Densest packings on the hyperkagome lattice that avoid given separations

The infinite hyperkagome lattice has sites (1,−1,−1), (2,0,−1), (−1,1,−1), (1,0,0), (0,1,0), (−1,2,0), (−1,−1,1), (0,0,1), (2,2,1), (0,−1,2), (2,1,2), (1,2,2), repeated with periods (4,0,0), (0,4,0) and (0,0,4), with metric R² = x² + y² + z². Each site has an occupation n = 0 or 1. Pairs fall into symmetry classes, and no two particles may form a pair of an excluded class.

class | R² | example | pairs per site
1 | 2 | (1,0,0) to (0,1,0) | 2
2 | 6 | (2,0,−1) to (0,1,0) | 2
2′ | 6 | (1,0,0) to (−1,−1,1) | 1
2″ | 6 | (0,1,0) to (2,2,1) | 1
2‴ | 6 | (1,0,0) to (2,2,1) | 1
3 | 8 | (1,0,0) to (3,2,0) | 2
3′ | 8 | (1,0,0) to (−1,2,0), a site at its midpoint | 1
3″ | 8 | (0,0,1) to (2,2,1) | 1

Bound the greatest density θ of this hard-core gas, over all configurations, when the excluded classes are {1, 2, 2′, 2″, 2‴}, {1, 2, 2′, 2″, 2‴, 3}, {1, 2, 2′, 2″, 2‴, 3, 3′} or {1, 2, 2′, 2″, 2‴, 3, 3′, 3″}.

An inequality that holds in every state of a small cluster can be averaged over all the cluster's symmetry images. That makes it a linear constraint on θ = ⟨n⟩ in any configuration, periodic or not. Below, a, b, c, … are the values on a cluster's sites, in order, and brackets give the classes of their pairs.

Excluding {1, 2, 2′, 2″, 2‴}.
On the pair a (1,0,0), b (0,1,0) [excluded], ⟨(1−a)(1−b)⟩ = 1 − 2θ ≥ 0. Hence θ ≤ 1/2.
On the equilateral triangle a (1,0,0), b (0,1,0), c (0,0,1) [all pairs excluded], only one particle fits, so 1 − 3θ ≥ 0. Hence θ ≤ 1/3.
On the tetrahedron a (1,0,0), b (0,1,0), c (−1,−1,1), d (0,0,1) [all pairs excluded], only one particle fits, so 1 − 4θ ≥ 0. Hence θ ≤ 1/4.
With particles only where x − y − z ≡ 1 mod 4 (12-site cell, space group R32), θ = 1/4 is attained.

Excluding {1, 2, 2′, 2″, 2‴, 3}.
On a (1,−1,−1), b (−1,1,−1), c (1,0,0), d (0,1,0), e (−1,−1,1), f (0,0,1) [all pairs excluded], only one particle fits, so 1 − 6θ ≥ 0. Hence θ ≤ 1/6.
With particles only at (2,1,−2), (0,0,1), (2,2,1), (−1,3,1), (−2,0,3), (1,0,4), with periods (4,0,4), (0,4,4), (4,4,−4) (36-site cell, space group P3₂21), θ = 1/6 is attained.

Excluding {1, 2, 2′, 2″, 2‴, 3, 3′}. The bound θ ≤ 1/6 still holds.
With the same packing, θ = 1/6 is attained.

Excluding {1, 2, 2′, 2″, 2‴, 3, 3′, 3″}.
On a (2,1,−2), b (1,−1,−1), c (2,0,−1), d (3,1,−1), e (3,−2,0), f (1,0,0), g (5,0,0), k (0,1,0), l (4,1,0), m (3,2,0), o (2,−2,1), p (3,−1,1), r (0,0,1), s (4,0,1), t (2,2,1), u (3,3,1), v (1,−2,2), w (0,−1,2), β (4,−1,2), γ (2,1,2), ζ (1,2,2), η (1,−1,3), κ (2,0,3), ξ (3,1,3), add these lines, whose means follow the arrows:
  v + w + η − 3(b + o + r + β + ζ + κ) − 4(a + c + g + s + t + u) − 5(d + l + m) − 6(f + p + γ) → −72θ
  2(fκ + oγ + pr) − (bv + cγ + fs + pt + wζ + βη) → 0, in a further class 4, with R² = 10
  at + cg + dγ + fl + mp + su − (bw + fη + pw + vβ + vγ + ζη) → 0, in a further class 4′, with R² = 10
  3(ag + au + gu) + bl + dζ + mβ − (cw + sv + tη) − 3(ew + kη + vξ) → 0, in a further class 5, with R² = 14
  3(ap + fu + gγ) − 3(eκ + ko + rξ) → 0, in a further class 5′, with R² = 14
Over 613 allowed states the least sum is −11, so 11 − 72θ ≥ 0. Hence θ ≤ 11/72.
With particles only at (3,3,−3), (0,1,0), (1,4,0), (2,−2,1), (0,7,2), (3,1,3), (2,4,3), (3,−2,4), (1,2,6), (1,−1,7), with periods (4,0,0), (0,4,8), (0,8,−8) (72-site cell, space group P2₁), θ = 5/36, which is 1/72 short.

excluded classes | sites in the largest cluster that the bound uses | upper bound | packing's density | gap relative to that density
{1, 2, 2′, 2″, 2‴} | 4 | 1/4 | 1/4 | 0
{1, 2, 2′, 2″, 2‴, 3} | 6 | 1/6 | 1/6 | 0
{1, 2, 2′, 2″, 2‴, 3, 3′} | 6 | 1/6 | 1/6 | 0
{1, 2, 2′, 2″, 2‴, 3, 3′, 3″} | 24 | 11/72 | 5/36 | 10%